Jaynes–Cummings–Hubbard model on the square–octagon lattice at filling 1/2

Each site of the infinite square–octagon lattice (the 4.8.8 tiling, whose squares are joined by link bonds) holds any number of photons a, and one two-level atom with lowering operator σ, so that n = a†a + σ†σ counts excitations. A site has 2 square bonds and 1 link bond.
H = −Σ_square K_ij − 0.1 Σ_link K_ij + Σ u_i, with K_ij = a_i†a_j + h.c. and u = 3σ†σ − 6(a†σ + σ†a).
Bound e, the lowest energy per site at mean density ⟨n⟩ = 1/2.

Bounds and percentage ranges are rounded outwards (lower ends down, upper ends up), and the tail's coefficients down. Gaps and other percentages come from the printed numbers.

Anderson's bound writes H as a sum of overlapping cluster Hamiltonians h, each at least its lowest level. A chemical potential handles the density: replacing u by v = u + 5.5n shifts e by 2.75. Each h conserves N = Σ n, so small N can be diagonalized (levels at or near the minimum are rounded down, to certified floors). For the tail of large N, h is bounded by a sum of one-site floors, since ±K_ij ≤ n_i + n_j, and a tangent to the lower polariton, 3/2 − √(9/4 + 36n), gives u ≥ −121/56 − (18/7)n.
A square bond has h = −K₁₂ + (10/21)(v₁ + v₂). On |σ, σ⟩, |a, σ⟩, |a, a⟩, |aσ, 0⟩, |a², 0⟩ (symmetrized) it is [170/21, −(20/7)√2, 0, 0, 0; −(20/7)√2, 20/3, −(20/7)√2, −1, 0; 0, −(20/7)√2, 110/21, 0, −2; 0, −1, 0, 20/3, −(20/7)√2; 0, 0, −2, −(20/7)√2, 110/21]. For N = 0…4 the lowest levels are 0, −0.2712, −0.228, 0.147, 0.705. For whole n the floor is (58/147)n − 605/588 ≥ 0.39n − 605/588 on each end, so h ≥ 0.39N − 605/294, which is at least −0.1079 from N = 5 on.
A link bond has 0.1 times the h of a square bond.
So e ≥ −2.75 − 0.2712 + 1/2 × (−0.0272) ≥ −3.035.

For the star of bonds around a site, let h be 0.5u + 2.85n at the centre, plus the mean of 0.45u + 2.6n − K over its 2 square neighbours, plus 0.05u + 0.28n − 0.05K for its link neighbour. For N = 0…4 the lowest levels are 0, −0.1106, −0.107, −0.065, 0.047, and none is below 0.192 from there to N = 20. For whole n the floor is (18/35)n − 121/112 ≥ 0.1n − 121/112 on the centre, (31/140)n − 0.48617 ≥ 0.1n − 0.48617 on each of 2 tips and (71/700)n − 0.10804 ≥ 0.1n − 0.10804 on one tip, so h ≥ 0.1N − 2.1608, which is at least −0.0608 from N = 21 on. The stars add up to H with u replaced by u + 5.73n, so e ≥ −2.865 − 0.1106 ≥ −2.976.

Trial states bound e from above. The best Gutzwiller product of one-site states that was found has probabilities P(0), P(1), … ≈ 0.556, 0.391, 0.050, 0.003, <0.001, … with |⟨a⟩| = 0.59 and |⟨σ⟩| = 0.34. From its unrounded amplitudes, on-site energy −2.187 and hopping −0.72 give e ≤ −2.907. Products of clusters of 2 sites, holding 1/2 of the square bonds, give −2.913. Those of 3 sites, holding 1/2 of the square bonds and 1/3 of the link bonds, give −2.914.

In the table, a cluster's bonds first have equal weights within a class, each with its share of its ends. Then each u, n and bond gets its own weight. The chemical potential is optimized for every entry. Sectors up to the listed N (lower for a row's smaller clusters) are certified one by one, on symmetric states, which hold the lowest level by Perron–Frobenius. An asterisk means that the tail's floor is reached, so a higher N could do better. Gaps from the reweighted bounds to −2.914 are relative to T = 0.714, the size of the hopping energy in the cluster product.
clusters | sites | N ≤ | states in the largest sector | e ≥ (equal) | e ≥ (reweighted) | gap | seconds
bonds | 2, 2 | 18 | 37 | −3.035 | −3.035 | 17% | 0.3
pairs of adjacent bonds of one class + link bonds | 3, 2 | 8 | 137 | −2.975 | −2.974 | 8.4% | 0.4
stars | 4 | 21 | 12846 | −4.404* | −2.971* | 8.0% | 8
4-rings + link bonds | 4, 2 | 10 | 398 | −2.970 | −2.970 | 7.8% | 0.6

Once averaged over the lattice's symmetries, a state has the same ⟨n⟩, ⟨u⟩ and ⟨K⟩ throughout each class, and reweighting exploits that. The optimum of the equally weighted 4-rings + link bonds has these uncertified averages:
part | averages | its best share of the class's u or K
α: 4 sites of degree 2 | ⟨n⟩ = 0.50, ⟨u⟩ = −2.247 | 0.97
4 square bonds α–α | ⟨K⟩ = 0.69 | 1.00
β: 2 sites of degree 1 | ⟨n⟩ = 0.50, ⟨u⟩ = −2.304 | 0.03
1 link bond β–β | ⟨K⟩ = 0.70 | 1.00
After reweighting, ⟨u⟩ = −2.247 on sites, ⟨K⟩ = 0.69 on square bonds and ⟨K⟩ = 0.74 on link bonds. Leaving the weights of n or of u unoptimized gives −2.970 or −2.970. With all weights free, also making equivalent sites agree on every P(n) up to n = 4 gives −2.968. Thus −2.968 ≤ e ≤ −2.914, and the Gutzwiller bound is too high by 0.98% to 8.6% of T.

With the hopping scaled by s, using reweighted 4-rings + link bonds:
s | e ≥ | Gutzwiller e ≤
1/4 | −2.474 | −2.440
1/2 | −2.627 | −2.574
3/4 | −2.793 | −2.732
5/4 | −3.154 | −3.091
3/2 | −3.344 | −3.283
2 | −3.739 | −3.683
As e is concave in s, the true hopping energy at s = 1 is at least (−3.739 + 2.914)/1 = −0.825 and at most (−2.914 + 2.474)/0.75 < −0.586.